Two electrons and a fixed charge of −1 in a cavity of radius 4, lowest ³Pᵉ state: a lower bound from the local energy, built term by term

Electrons 1 and 2 move around a fixed centre of charge −1. Their distances from it are a and b, and from each other u, and ∇ acts on the coordinates of both. A hard wall confines them to a ≤ 4 and b ≤ 4. E is the lowest level with orbital angular momentum 1 and even parity. In atomic units
  H = −∇²/2 + V, with V = 1/a + 1/b + 1/u.
A large variational calculation gives E ≈ 2.45777 (computed). The task is to prove a lower bound without a basis set.

Use Hylleraas's coordinates s = a + b, t = a − b and u. Let p = ab, and let c = (a² + b² − u²)/(2ab) be the cosine of the angle at the centre. So V = 1/u + s/p, and the configurations are |t| ≤ u ≤ s, with a ≤ 4 and b ≤ 4. The Cartesian coordinates x₁, y₁, x₂, y₂ are measured from the centre. The lowest state with angular momentum 0 about the z axis is unique and has no nodes beyond those that its symmetry forces, so it is χ times a function of s, t and u that is even in t, where χ = x₁y₂ − y₁x₂. As ∇²χ = 0, ∇²(χf) = χΔf, where Δf = ∇²f + 2∇χ·∇f/χ. Then
  |∇s|² = 2, |∇t|² = 2, |∇u|² = 2, ∇s·∇t = 0, ∇s·∇u = s(1 − c)/u, ∇t·∇u = t(1 + c)/u, Δs = 4s/p, Δt = −4t/p, Δu = 8/u.

The local energy of φ = χ exp(−S) is
  W = Hφ/φ = V + ΔS/2 − |∇S|²/2.
For any state ψ of this form, integration by parts gives ⟨ψ|H − W|ψ⟩ = ∫|∇ψ − ψ∇φ/φ|²/2 ≥ 0, so E ≥ inf W (Barta's inequality). Here S must be finite inside the region. It may have cusps, but no kink across a surface, which would add a delta function to W. W is concave in the coefficients of S, so optimizing them is a convex problem with one constraint for each configuration, and only a few constraints are active. Adding a multiple of f to S changes W at the rate Δf/2 − ∇S·∇f. It can raise the best bound by at most its coefficient times the sum of these rates, weighted by the active constraints' Lagrange multipliers. Limits are for ε → 0⁺. Where W diverges, the constraint is that its leading coefficient is not negative, and the rates are those of that coefficient. The rates use the printed coefficients. Multipliers and optimized values are only computed. The multipliers add up to 1, apart from those where W diverges, and negligible ones are left out. “Proved” means that W ≥ the bound, with its denominators cleared, was verified rigorously for all configurations by Bernstein subdivision. Proved bounds are rounded down, and the gaps and their percentages come from the bounds and E as printed.

Start with S = αs + βu + γ(ln(16 − a²) + ln(16 − b²)), for which
  W = (4β + 1)/u − β² + (2α + 1)s/p − 5γ/(16 − a²) − 2γa²/(16 − a²)² − 5γ/(16 − b²) − 2γb²/(16 − b²)² − (α − γa/(16 − a²) − γb/(16 − b²))² − (γb/(16 − b²) − γa/(16 − a²))² − βs(1 − c)(α − γa/(16 − a²) − γb/(16 − b²))/u − βt(1 + c)(γb/(16 − b²) − γa/(16 − a²))/u.
With γ = −1, β = −0.1 and α = 0.2, E ≥ 2.14 is proved, which leaves a gap of 0.32 to the computed E.
At the optimum, the active constraints are:
  (1) s = 5.31, t = 0, u = 3.94 (96° apart as seen from the centre): multiplier 1
  (2) s = 4, t = 4 − ε, u = 4 (electron 2 at the centre, electron 1 at the wall, in line on opposite sides of the centre): ε²W → −2γ² − 2γ, multiplier 0.29
Constraint (1) lies on t = 0, where
  W = −β²(s² − u²)/s² + 4(2α + 1)/s + (4β + 1)/u − 40γ/(64 − s²) − 16γs²/(64 − s²)² − (α + βu/s − 4γs/(64 − s²))².

Each new term comes from a scan of simple ones, with constants sized from the variational wave function. Every candidate in turn is added, with all the coefficients roughly optimized, and one is picked by how much of the gap it closes, with a penalty for a long Δf. The other candidates shown are sampled afterwards, favouring those that gain, but leaving out any that beat it or nearly tie. Pairs of the candidates shown are tried too, though some may be skipped. A pair is kept only if it looks clearly better than those tried that include the term picked and have no tiny coefficient. The search also tries dropping a term that it added earlier, or changing any constant in it. These tries are reported only when they are adopted.

Round 1. About 90 candidates are tried for a term δf, including these:
  f = t²u/s², Δf = 8t²(1 + c)/(s²u) + 4u/s² + 12t²u/s⁴ − 16t²u/(s²p).
  f = s², Δf = 4 + 8s²/p.
  f = ln(2 + a²) + ln(2 + b²), Δf = 10/(2 + a²) − 4a²/(2 + a²)² + 10/(2 + b²) − 4b²/(2 + b²)².
  f = u³/(20 + s)³, Δf = 36u/(20 + s)³ − 18su(1 − c)/(20 + s)⁴ − 12su³/(p(20 + s)⁴) + 24u³/(20 + s)⁵.
The rates are left out, because not all their weighted sums are reliable.
With all the coefficients optimized again:
  f | best δ | bound
  t²u/s² | 0.18 | 2.21
  s² | 0.065 | 2.28
  ln(2 + a²) + ln(2 + b²) | −2.0 | 2.38
  u³/(20 + s)³ | 10 | 2.16
Keep ln(2 + a²) + ln(2 + b²), so that S = αs + βu + γ(ln(16 − a²) + ln(16 − b²)) + δ(ln(2 + a²) + ln(2 + b²)).
With δ = −2, γ = −1, β = −0.1 and α = 1.43, E ≥ 2.38 is proved, which leaves a gap of 0.078.
At the optimum, the active constraints are:
  (1) s = 6.06, t = 0, u = 3.82 (78° apart as seen from the centre): multiplier 0.62
  (2) s = 3.4, t = 0, u = 3.4 (in line on opposite sides of the centre): multiplier 0.26
  (3) s = 4.4, t = 1.2, u = 4.4 (in line on opposite sides of the centre): multiplier 0.12
  (4) s = 4, t = 4 − ε, u = 4 (electron 2 at the centre, electron 1 at the wall, in line on opposite sides of the centre): ε²W → −2γ² − 2γ, multiplier 0.19
Constraint (2) lies on s = u, t = 0, where
  W = (8α + 4β + 5)/u + 10δ/(2 + 0.25u²) − δu²/(2 + 0.25u²)² − 40γ/(64 − u²) − 16γu²/(64 − u²)² − (α + β + δu/(2 + 0.25u²) − 4γu/(64 − u²))².

Round 2. About 90 candidates are tried for a term ηf, including these:
  f = u³, Δf = 36u.
  f = ln(50 + u²), Δf = 20/(50 + u²) − 8u²/(50 + u²)².
  f = s²/(20 + s), Δf = 4/(20 + s) + 8s²/(p(20 + s)) − 8s/(20 + s)² − 4s³/(p(20 + s)²) + 4s²/(20 + s)³.
  f = t²/(20 + s)², Δf = 4/(20 + s)² − 8t²/(p(20 + s)²) − 8st²/(p(20 + s)³) + 12t²/(20 + s)⁴.
With all the coefficients optimized again:
  f | rates at (1), (2), (3), (4) | weighted sum | best η | bound
  u³ | 9.4, 47, 19, 0 | 20 | 0.00048 | 2.390
  ln(50 + u²) | −0.020, 0.11, −0.0042, 0 | 0.016 | 0.88 | 2.394
  s²/(20 + s) | −0.38, 0.59, 0.36, 0 | −0.039 | −0.086 | 2.384
  t²/(20 + s)² | 0.0029, 0.0037, −0.0018, 0 | 0.0025 | 1.8 | 2.385
Keep ln(50 + u²), so that S = αs + βu + γ(ln(16 − a²) + ln(16 − b²)) + δ(ln(2 + a²) + ln(2 + b²)) + η ln(50 + u²).
With η = 0.9, δ = −2, γ = −1, β = −0.219 and α = 1.435, E ≥ 2.392 is proved, which leaves a gap of 0.066.
At the optimum, the active constraints are:
  (1) s = 5.97, t = 0, u = 4.57 (100° apart as seen from the centre): multiplier 0.62
  (2) s = 3.2, t = 0, u = 3.2 (in line on opposite sides of the centre): multiplier 0.29
  (3) s = 6.2, t = 0, u = 1.7 (32° apart as seen from the centre): multiplier 0.09
  (4) s = 4, t = 4 − ε, u = 4 (electron 2 at the centre, electron 1 at the wall, in line on opposite sides of the centre): ε²W → −2γ² − 2γ, multiplier 0.19

Round 3. About 80 candidates are tried for a term ζf, including these:
  f = s²t², Δf = 4s² + 4t².
  f = st²/(100 + s² + t²), Δf = 4s/(100 + s² + t²) − 4st²/(p(100 + s² + t²)) − 32st²/(100 + s² + t²)² − 8s³t²/(p(100 + s² + t²)²) + 8st⁴/(p(100 + s² + t²)²) + 16s³t²/(100 + s² + t²)³ + 16st⁴/(100 + s² + t²)³.
  f = st²/(30 + s² + t²), Δf = 4s/(30 + s² + t²) − 4st²/(p(30 + s² + t²)) − 32st²/(30 + s² + t²)² − 8s³t²/(p(30 + s² + t²)²) + 8st⁴/(p(30 + s² + t²)²) + 16s³t²/(30 + s² + t²)³ + 16st⁴/(30 + s² + t²)³.
  f = u³/s², Δf = 12u(2 + c)/s² + 12u³/s⁴ − 8u³/(s²p).
Two more from the sample are left out, because their weighted sums of rates are unreliable.
With all the coefficients optimized again:
  f | rates at (1), (2), (3), (4) | weighted sum | best ζ | bound
  s²t² | 71, 20, 77, 0 | 57 | 0.00036 | 2.401
  st²/(100 + s² + t²) | 0.088, 0.058, 0.090, 0 | 0.079 | 0.053 | 2.397
  st²/(30 + s² + t²) | 0.18, 0.16, 0.18, 0 | 0.17 | 0.016 | 2.397
  u³/s² | −0.19, −1.5, 0.74, 0 | −0.49 | −0.0043 | 2.396
Keep s²t², so that S = αs + βu + γ(ln(16 − a²) + ln(16 − b²)) + δ(ln(2 + a²) + ln(2 + b²)) + η ln(50 + u²) + ζs²t².
With ζ = 0.0003, η = 0.8, δ = −1.8, γ = −1, β = −0.21 and α = 1.317, E ≥ 2.399 is proved, which leaves a gap of 0.059.
At the optimum, the active constraints are:
  (1) s = 4.74, t = 1.36, u = 4.74 (in line on opposite sides of the centre): multiplier 0.67
  (2) s = 6, t = 0, u = 2.3 (45° apart as seen from the centre): multiplier 0.33
  (3) s = 4, t = 4 − ε, u = 4 (electron 2 at the centre, electron 1 at the wall, in line on opposite sides of the centre): ε²W → −2γ² − 2γ, multiplier 0.19

Round 4. About 70 candidates are tried for a term κf, including these:
  f = st²/(100 + s² + t²).
  f = st², Δf = 4s − 4st²/p.
  f = u(s² + t²), Δf = 8(s² + t² + 6u²)/u.
  f = su, Δf = 2s(5 − c)/u + 4su/p.
With all the coefficients optimized again:
  f | rates at (1), (2), (3) | weighted sum | best κ | bound
  st²/(100 + s² + t²) | −0.081, 0.088, 0 | −0.025 | −0.84 | 2.416
  st² | −9.0, 12, 0 | −2.1 | −0.0089 | 2.415
  u(s² + t²) | 26, 32, 0 | 28 | 0.0016 | 2.423
  su | 1.7, 5.3, 0 | 2.9 | 0.014 | 2.418
Keep u(s² + t²), so that S = αs + βu + γ(ln(16 − a²) + ln(16 − b²)) + δ(ln(2 + a²) + ln(2 + b²)) + η ln(50 + u²) + ζs²t² + κu(s² + t²).
With κ = 0.0016, ζ = 0.0006, η = 0.3, δ = −1.5, γ = −1, β = −0.197 and α = 1.08, E ≥ 2.422 is proved, which leaves a gap of 0.036.
At the optimum, the active constraints are:
  (1) s = 5.79, t = 0, u = 3.86 (84° apart as seen from the centre): multiplier 0.49
  (2) s = 3.6, t = 0, u = 2.3 (79° apart as seen from the centre): multiplier 0.25
  (3) s = 5.23, t = 1.74, u = 5.23 (in line on opposite sides of the centre): multiplier 0.16
  (4) s = 5, t = 1.4, u = 3.9 (99° apart as seen from the centre): multiplier 0.1
  (5) s = 4, t = 4 − ε, u = 4 (electron 2 at the centre, electron 1 at the wall, in line on opposite sides of the centre): ε²W → −2γ² − 2γ, multiplier 0.13

Round 5. About 70 candidates are tried for a term νf, including these:
  f = a²/(10 + a) + b²/(10 + b), Δf = 10/(10 + a) − 8a/(10 + a)² + 2a²/(10 + a)³ + 10/(10 + b) − 8b/(10 + b)² + 2b²/(10 + b)³.
  f = ln(5 + u²), Δf = 20/(5 + u²) − 8u²/(5 + u²)².
  f = u³/(2 + s)³, Δf = 36u/(2 + s)³ − 18su(1 − c)/(2 + s)⁴ − 12su³/(p(2 + s)⁴) + 24u³/(2 + s)⁵.
  f = t²/(2 + s)³, Δf = 4/(2 + s)³ − 8t²/(p(2 + s)³) − 12st²/(p(2 + s)⁴) + 24t²/(2 + s)⁵.
  f = ln(20 + a²) + ln(20 + b²), Δf = 10/(20 + a²) − 4a²/(20 + a²)² + 10/(20 + b²) − 4b²/(20 + b²)².
With all the coefficients optimized again:
  f | rates at (1), (2), (3), (4), (5) | weighted sum | best ν | bound
  a²/(10 + a) + b²/(10 + b) | −0.156, 0.601, −0.391, −0.00599, 0 | 0.011 | 1.6 | 2.435
  ln(5 + u²) | −0.12, 0.70, −0.59, −0.17, 0 | 0.0048 | no gain (meaning under about 1% of what is left to gain)
  u³/(2 + s)³ | 0.037, 0.12, −0.26, −0.017, 0 | 0.0048 | no gain
  t²/(2 + s)³ | 0.0042, 0.011, −0.014, −0.0062, 0 | 0.0019 | 0.74 | 2.424
  ln(20 + a²) + ln(20 + b²) | −0.0985, 0.325, −0.181, −0.000657, 0 | 0.0040 | 1.6 | 2.426
Keep a²/(10 + a) + b²/(10 + b), so that S = αs + βu + γ(ln(16 − a²) + ln(16 − b²)) + δ(ln(2 + a²) + ln(2 + b²)) + η ln(50 + u²) + ζs²t² + κu(s² + t²) + ν(a²/(10 + a) + b²/(10 + b)).
With ν = 1.6, κ = 0.0016, ζ = 0.00063, η = 0.5, δ = −0.25, γ = −1, β = −0.218 and α = −0.266, E ≥ 2.433 is proved, which leaves a gap of 0.025.

In all, S = −0.266s − 0.218u − (ln(16 − a²) + ln(16 − b²)) − 0.25(ln(2 + a²) + ln(2 + b²)) + 0.5 ln(50 + u²) + 0.00063s²t² + 0.0016u(s² + t²) + 1.6(a²/(10 + a) + b²/(10 + b))
gives E ≥ 2.433. The gap is 7.8% of the first one. Optimized, all the terms give 2.435, and leaving out one that was added earlier would give:
  without ln(2 + a²) + ln(2 + b²): 2.431
  without ln(50 + u²): 2.433
  without s²t²: 2.402
  without u(s² + t²): 2.413